Testing a bound from the variance for a quartic single well

(a) A particle on the line has H = −d²/dx² + V with V = 9x⁴ + 2x (ħ²/2m = 1). E₀ is its lowest energy. The state ψ = φ = e^(−3x²/2) has mean energy η and variance σ². Let C = η − σ. Prove or refute the claim E₀ ≥ C.
(b) A particle on the line has H = −d²/dx² + V with V = 9x⁴ + 9x (ħ²/2m = 1). The state ψ = φ = e^(−5(x + 1/2)²/2) has mean energy η and variance σ². The rest is as in (a).

Bounds are rounded outwards (lower ones down, upper ones up), and in the proof C is rounded towards E₀. Gaps and percentages come from the rounded numbers as printed.

(a) For ψ = φ = e^(−3x²/2), (H − 2)ψ = (9x⁴ − 9x² + 2x + 1)φ. Averaging over the normalized φ², x is Gaussian with mean 0 and variance 1/6, so ⟨x⟩ = 0, ⟨x²⟩ = 1/6, ⟨x³⟩ = 0, ⟨x⁴⟩ = 1/12, ⟨x⁵⟩ = 0, ⟨x⁶⟩ = 5/72 and ⟨x⁸⟩ = 35/432. Then
  (ψ, (H − 2)ψ) = ⟨9x⁴ − 9x² + 2x + 1⟩ = 3/4 − 3/2 + 1 = 1/4
  ‖(H − 2)ψ‖² = ⟨81x⁸ − 162x⁶ + 36x⁵ + 99x⁴ − 36x³ − 14x² + 4x + 1⟩ = 105/16 − 45/4 + 33/4 − 7/3 + 1 = 107/48
so η = 2 + 1/4 = 9/4 and σ² = 107/48 − (1/4)² = 13/6. So C = 9/4 − √(13/6) = 9/4 − √78/6 < 0.779. Some point of the spectrum lies within σ of η, but it need not be the lowest.

For real W(x), integrating ‖ψ′ + Wψ‖² by parts gives H = A†A + U, with A = d/dx + W and U = V + W′ − W². As A†A ≥ 0, E₀ ≥ inf U, and a number lies under U if the difference can be written with no negative term. With W = bx + a, U = 9x⁴ − b²x² + (2 − 2ab)x + b − a², and inf U is largest near a = 0.454 and b = 2.20. For W = 2x + 1/2,
  W′ = 2 and W² = 4x² + 2x + 1/4
  U = 9x⁴ − 4x² + 7/4
  U − 5/4 = 9x⁴ − 4x² + 1/2 = 8(x² − 1/4)² + x⁴ ≥ 0
so E₀ ≥ 5/4 = 1.25. That exceeds C, so the claim is true here.

Upper bound. The mean energy of any trial state is at least E₀. Take ψ = φ = e^(−3(x + 1/8)²/2), so that ψ′/φ = −3x − 3/8. Averaging over the normalized φ², x is Gaussian with mean −1/8 and variance 1/6, so ⟨x⟩ = −1/8, ⟨x²⟩ = 35/192 and ⟨x⁴⟩ = 1219/12288. Then
  kinetic = ⟨9x² + 9x/4 + 9/64⟩ = 105/64 − 9/32 + 9/64 = 3/2
  potential = ⟨9x⁴ + 2x⟩ = 3657/4096 − 1/4 = 2633/4096
and E₀ ≤ 3/2 + 2633/4096 = 8777/4096 < 2.143.

So 1.250 ≤ E₀ ≤ 2.143, a gap of 34% of the zero-point energy (2.66). Numerically (uncertified) E₀ ≈ 2.0846. On the same scale the lower bound misses it by 31%, and the upper by 2.2%. C ≈ 0.7780 lies below the numerical E₀ by 49% of that scale. The next level is near 7.89, against η ≈ 2.25.

(b) For ψ = φ = e^(−5(x + 1/2)²/2), Hψ = (9x⁴ − 25x² − 16x − 5/4)φ. Averaging over the normalized φ², x is Gaussian with mean −1/2 and variance 1/10, so ⟨x⟩ = −1/2, ⟨x²⟩ = 7/20, ⟨x³⟩ = −11/40, ⟨x⁴⟩ = 97/400, ⟨x⁵⟩ = −37/160, ⟨x⁶⟩ = 379/1600 and ⟨x⁸⟩ = 9421/32000. Then
  (ψ, Hψ) = ⟨9x⁴ − 25x² − 16x − 5/4⟩ = 873/400 − 35/4 + 8 − 5/4 = 73/400
  ‖Hψ‖² = ⟨81x⁸ − 450x⁶ − 288x⁵ + 1205x⁴/2 + 800x³ + 637x²/2 + 40x + 25/16⟩ = 763101/32000 − 3411/32 + 333/5 + 23377/160 − 220 + 4459/40 − 20 + 25/16 = 95901/32000
so η = 73/400 and σ² = 95901/32000 − (73/400)² = 7409/2500. So C = 73/400 − √(7409/2500) < −1.53.

With W = bx² + a, U = (9 − b²)x⁴ − 2abx² + (2b + 9)x − a², and inf U is largest near a = 0.572 and b = −3.00. For W = 1/2 − 3x²,
  W′ = −6x and W² = 9x⁴ − 3x² + 1/4
  U = 3x² + 3x − 1/4
  U + 1 = 3x² + 3x + 3/4 = 3(x + 1/2)² ≥ 0
so E₀ ≥ −1. That exceeds C, so the claim is true here. From above, E₀ ≤ η.

So −1.00 ≤ E₀ ≤ 0.19, a gap of 28% of the zero-point energy (4.25). Numerically (uncertified) E₀ ≈ 0.000. On the same scale the lower bound misses it by 24%, and the upper by 4.5%. C ≈ −1.539 lies below the numerical E₀ by 36% of that scale. The next level is near 7.37, against η ≈ 0.183.